Temple's inequality by Wick ordering in two dimensions

(a) A particle in two dimensions has H = −∇² + V with V = x⁴/10 + 2y⁴ + xy²/5 + x² + y² (ħ²/2m = 1). E₀ is its lowest energy. Enclose E₀ from the mean and variance of H in a Gaussian.
(b) As in (a), with V = x⁴/10 + 2y⁴ + xy²/5 + 4x² + y².

Bounds are rounded outwards (lower ones down, upper ones up), and energy variances are rounded up. Gaps and percentages come from the rounded numbers as printed.

(a) The ground state is unchanged by every reversal of coordinates that keeps V; let E₁ be the next such level. With V₀ = x² + 9y²/4,
  V − V₀ = (1/10)(x² − y²)² + (19/10)(y² − 29/76)² + (1/5)(xy + y/2)² + 3y²/20 − 841/3040
V₀'s first such excited state is the one that grows as x times its Gaussian, at 1 + 3/2 + 2 = 9/2, so E₁ ≥ 9/2 − 841/3040 > 21/5 = ρ. If E₁ ≥ ρ, then (H − E₀)(H − ρ) ≥ 0, so a state of mean energy η < ρ and variance σ² gives Temple's bounds η − σ²/(ρ − η) ≤ E₀ ≤ η.

If a Gaussian φ² gives x the variance α, the Wick powers :x²: = x² − α, :x³: = x³ − 3αx and :x⁴: = x⁴ − 6αx² + 3α² are orthogonal, with ⟨(:xⁿ:)²⟩ = n!αⁿ. Mixed powers are their products. In them, the constant term of Hφ/φ is η and the rest gives σ².

Take φ = e^(−x²/2 − y²), with variances (1/2, 1/4). Then
  Hφ/φ = x⁴/10 + 2y⁴ + xy²/5 − 3y² + 3
    = (1/10):x⁴: + 2:y⁴: + (1/5):xy²: + (3/10):x²: + (1/20):x: + 27/10
  σ² = (1/10)²(3/2) + 2²(3/32) + (1/5)²(1/16) + (3/10)²(1/2) + (1/20)²(1/2) ≤ 0.439
with 85% of that from :y⁴:. So η = 27/10 and E₀ ≥ 27/10 − 0.439/(21/5 − 27/10) = 3611/1500 > 2.407.

So 2.407 ≤ E₀ ≤ 2.700, a gap of 11% of the zero-point energy. Numerically (uncertified) E₀ ≈ 2.6721. On the same scale the lower bound misses it by 9.9%, and the upper by 1.0%.

(b) With V₀ = 4x² + y²,
  V − V₀ = (1/10)(x² − 5/3)² + 2(y² + x/20)² + 197x²/600 − 5/18
V₀'s first such excited state is the one that grows as x times its Gaussian, at 2 + 1 + 4 = 7, so E₁ ≥ 7 − 5/18 > 67/10 = ρ.

Take φ = e^(−x² − y²), with variances (1/4, 1/4). Then
  Hφ/φ = x⁴/10 + 2y⁴ + xy²/5 − 3y² + 4
    = (1/10):x⁴: + 2:y⁴: + (1/5):xy²: + (3/20):x²: + (1/20):x: + 583/160
  σ² = (1/10)²(3/32) + 2²(3/32) + (1/5)²(1/32) + (3/20)²(1/8) + (1/20)²(1/4) ≤ 0.381
with 98% of that from :y⁴:. So η = 583/160 and E₀ ≥ 583/160 − 0.381/(67/10 − 583/160) > 3.519.

So 3.519 ≤ E₀ ≤ 3.644, a gap of 3.4% of the zero-point energy. Numerically (uncertified) E₀ ≈ 3.6257. On the same scale the lower bound misses it by 2.9%, and the upper by 0.50%.